Weighted clusters for the spin-1/2 ring-exchange model on the breathing pyrochlore lattice, J = (1, 0.2), K = 0.1

Spins 1/2 sit on the infinite breathing pyrochlore lattice. Its 3D cell has four sites (A1 to A4), and A2(0,0,1) is A2 shifted by (0,0,1) cells. Each cell's twelve bonds form two symmetry classes:
class 1, J₁ = 1: A1–A2, A1–A3, A1–A4, A2–A3, A2–A4, A3–A4 (making tetrahedra)
class 2, J₂ = 0.2: A1–A2(0,0,1), A1–A3(0,−1,0), A1–A4(−1,0,0), A2–A3(0,−1,−1), A2–A4(−1,0,−1), A3–A4(−1,1,0) (making tetrahedra)
H = Σ J Sᵢ·Sⱼ + K Σ R counts each bond once, with K = 0.1 and ħ = 1. Each cell has a term R on the rings A1–A2(0,0,1)–A3(0,−1,0)–A4(−1,0,0), A1–A2(0,0,1)–A4(−1,0,0)–A3(0,−1,0) and A1–A3(0,−1,0)–A2(0,0,1)–A4(−1,0,0). It is the cyclic permutation of the four spins plus its inverse. Bound the ground-state energy per site, e.

Bounds are rounded outwards (lower ones down, upper ones up), and a tiny safety margin can shift even round values. Gaps and percentages come from the printed numbers.

Let c₁, c₂ be the means of ⟨S·S⟩ over each class and r that of ⟨R⟩ over the rings. Then e = 1.5 c₁ + 0.3 c₂ + 0.075 r. One bond has S·S = −3/4, 1/4 at total spin 0, 1, with levels −0.75, 0.25 in class 1; −0.15, 0.05 in class 2. R lies between −2 and 2. Term by term, e ≥ −(3/2) × 0.75 − (3/2) × 0.15 − (3/4) × 0.2 = −1.5000.

Any state bounds e from above. These repeat a unit along the given cell vectors, perhaps with commuting or disjoint gates on top, so that interval arithmetic can evaluate them on the infinite lattice.
optimized unit | repeated by | e ≤
four unentangled spins | (1,0,0) (0,1,0) (0,0,1) | −0.1666
one 16-site cluster | (1,1,1) (1,−1,1) (1,−1,−1) | −0.3659
one 16-site cluster joined by four 4-site gates | (1,1,1) (1,−1,1) (1,−1,−1) | −0.3659

For Anderson's cluster bound, spread one cell's total couplings, 6 for c₁, 1.2 for c₂ and 0.3 for r, over the matching terms in a cluster, to make an operator W. Averaged over its symmetry copies, ⟨W⟩ = 4e in the ground state, so e ≥ λ/4 for its lowest eigenvalue λ. The weights can be tuned, and other terms added with weights that cancel over equivalent places, since neither changes that average. These are six of 44 clusters tried with tuned weights, each the best trade-off of bound and simplicity in its size range, except III, picked as a weaker contrast:
I, A1 with its six neighbours: A1, A2, A3, A4, A2(0,0,1), A3(0,−1,0), A4(−1,0,0)
II, A1 with its six neighbours and one further site: A1, A2, A3, A4, A2(0,0,1), A3(0,−1,0), A4(−1,0,0), A1(0,0,−1)
III, a class-2 bond with four of its eight neighbours and two further sites: A1, A2(0,0,1), A3(0,−1,0), A4(−1,0,0), A2, A1(0,0,1), A3(−1,0,0), A4(0,−1,0)
IV, a class-2 bond with its eight neighbours: A1, A2(0,0,1), A3(0,−1,0), A4(−1,0,0), A2, A1(0,0,1), A3, A4, A3(0,0,1), A4(0,0,1)
V, A1 with three of its six neighbours and nine further sites: A1, A2, A3, A4, A1(1,0,0), A1(0,1,0), A1(0,0,−1), A2(1,0,1), A2(0,1,1), A3(1,−1,0), A3(0,−1,−1), A4(−1,1,0), A4(−1,0,−1)
VI, a class-1 tetrahedron with its twelve neighbours: A1, A2, A3, A4, A1(1,0,0), A1(0,1,0), A1(0,0,−1), A2(0,0,1), A3(0,−1,0), A4(−1,0,0), A2(1,0,1), A2(0,1,1), A3(1,−1,0), A3(0,−1,−1), A4(−1,1,0), A4(−1,0,−1)

The table has certified lower bounds on e, with the number of free weights in brackets. The gap is from a row's best bound to the best trial state's energy, relative to 0.3847, that state's depth below the infinite-temperature energy 0.01875.
cluster | sites | bonds by class | equal weights | tuned weights | added pair terms | added four-site terms | gap | seconds
I | 7 | 6+6 | −0.4501 | −0.4105 (2) | none free | none free | 12% | <0.1
II | 8 | 6+7 | −0.4464 | −0.4105 (7) | −0.4105 (12) | −0.4104 (57) | 12% | 0.2
III | 8 | 4+6 | −1.1274 | −1.1274 (1) | none free | −1.1274 (2) | 198% | 0.2
IV | 10 | 12+6 | −0.4501 | −0.4101 (5) | −0.4100 (8) | −0.4099 (43) | 11% | 0.5
V | 13 | 6+18 | −0.4501 | −0.4076 (4) | −0.4074 (9) | −0.4073 (144) | 11% | 45
VI | 16 | 6+24 | −0.4501 | −0.4072 (1) | none free | not run | 11% | 15
On VI, tuned weights close 51% of the gap from −0.4501 and added pair terms none. The 7 sites of I beat the 8 of III by 0.7169.

Number the sites of V from 1 to 13. Each row's terms share its weight evenly.
for | terms | equal weight | mean in a ground state of that W | tuned weight
c₁ | 1–2, 1–3, 1–4 | 3 | −0.250 | 2.509
c₁ | 2–3, 2–4, 3–4 | 3 | −0.250 | 3.491
c₂ | 2–7, 3–6, 4–5 | 0.2 | 0.000 | 0.437
c₂ | 2–11, 2–13, 3–9, 3–12, 4–8, 4–10 | 0.4 | 0.000 | 0.874
c₂ | 5–8, 5–10, 6–9, 6–12, 7–11, 7–13 | 0.4 | −0.258 | −0.074
c₂ | 8–10, 9–12, 11–13 | 0.2 | −0.234 | −0.037
r | 5–8–4–10, 5–8–10–4, 5–10–8–4, 6–3–9–12, 6–9–3–12, 6–9–12–3, 7–2–11–13, 7–2–13–11, 7–11–2–13 | 0.3 | −0.500 | 0.3
Equal weights let c₂ be −0.258 on 5–8 but 0.000 on the equivalent 2–11. Tuning gives these two terms the weights −0.012 and 0.15, and both means become −0.101 in a mixture of the tuned W's lowest states. For total Sᶻ = 1/2, 3/2, 5/2, 7/2, 9/2, W's lowest levels are −1.6303, −1.6303, −1.6062, −1.5669, −1.3643, and no other sector goes below the least of them. With these rounded weights, interval Cholesky factorization proves W ≥ −1.6304, so e ≥ −0.4076.

That optimum still tells apart operators that the lattice makes equivalent. Added terms equalize the set below, the best of up to four tried, using two of the five further free weights.
added terms | mean beforehand | weight
S·S on 1–8, 1–9, 1–10, 1–11, 1–12, 1–13 | 0.027 | −0.2508
S·S on 2–5, 2–6, 3–5, 3–7, 4–6, 4–7 | 0.029 | 0.246
S·S on 2–10, 2–12, 3–8, 3–13, 4–9, 4–11 | 0.029 | 0.0048
The seven earlier weights are now 2.5354, 3.4646, 0.5039, 0.8087, −0.0761, −0.0365, 0.3. With this rounding, W ≥ −1.6297, so e ≥ −0.4075, a gain of 0.0001. The table's −0.4074 comes from a separate certificate, with all nine free weights tuned to seven decimals.

The best lower bound is the table's entry for VI with tuned weights, whose certificate isn't printed. So −0.4072 ≤ e ≤ −0.3659, which is 0.1993 to 0.2406 below the unentangled state's −0.1666. Diagonalizing 20 sites with periods (1,0,2) (1,−1,−1) (0,2,1) gives an uncertified −0.3960.
uncertified mean | optimum of cluster VI | best trial state | difference × coefficient in e
c₁ | −0.2333 | −0.2431 | −0.0147
c₂ | −0.1008 | −0.0290 | 0.0215
r | −0.3601 | 0.0984 | 0.0344
The last column adds up to 0.0412, which differs from cluster VI's gap of 0.0413 owing to rounding.

Retuning cluster V, without added terms, at other values of K gives these bounds, beside its uncertified means:
K | e ≥ | c₁ | c₂ | r
−0.5 | −0.8942 | −0.16 | 0.24 | 1.92
−0.3 | −0.6137 | −0.19 | 0.22 | 1.78
−0.1 | −0.4018 | −0.24 | 0.05 | 0.67
0.3 | −0.4741 | −0.22 | −0.10 | −0.50
0.5 | −0.5541 | −0.21 | −0.10 | −0.56
0.9 | −0.7309 | −0.19 | −0.09 | −0.61
Used as a trial state at another K, the original ground state has energy e + (0.75 r)(K − 0.1), which can't be below that row's bound. Since e ≤ −0.3659, K = 0.9 gives r ≥ (−0.7309 + 0.3659)/0.6 ≥ −0.609 and K = −0.1 gives r ≤ (−0.4018 + 0.3659)/(−0.15) ≤ 0.240.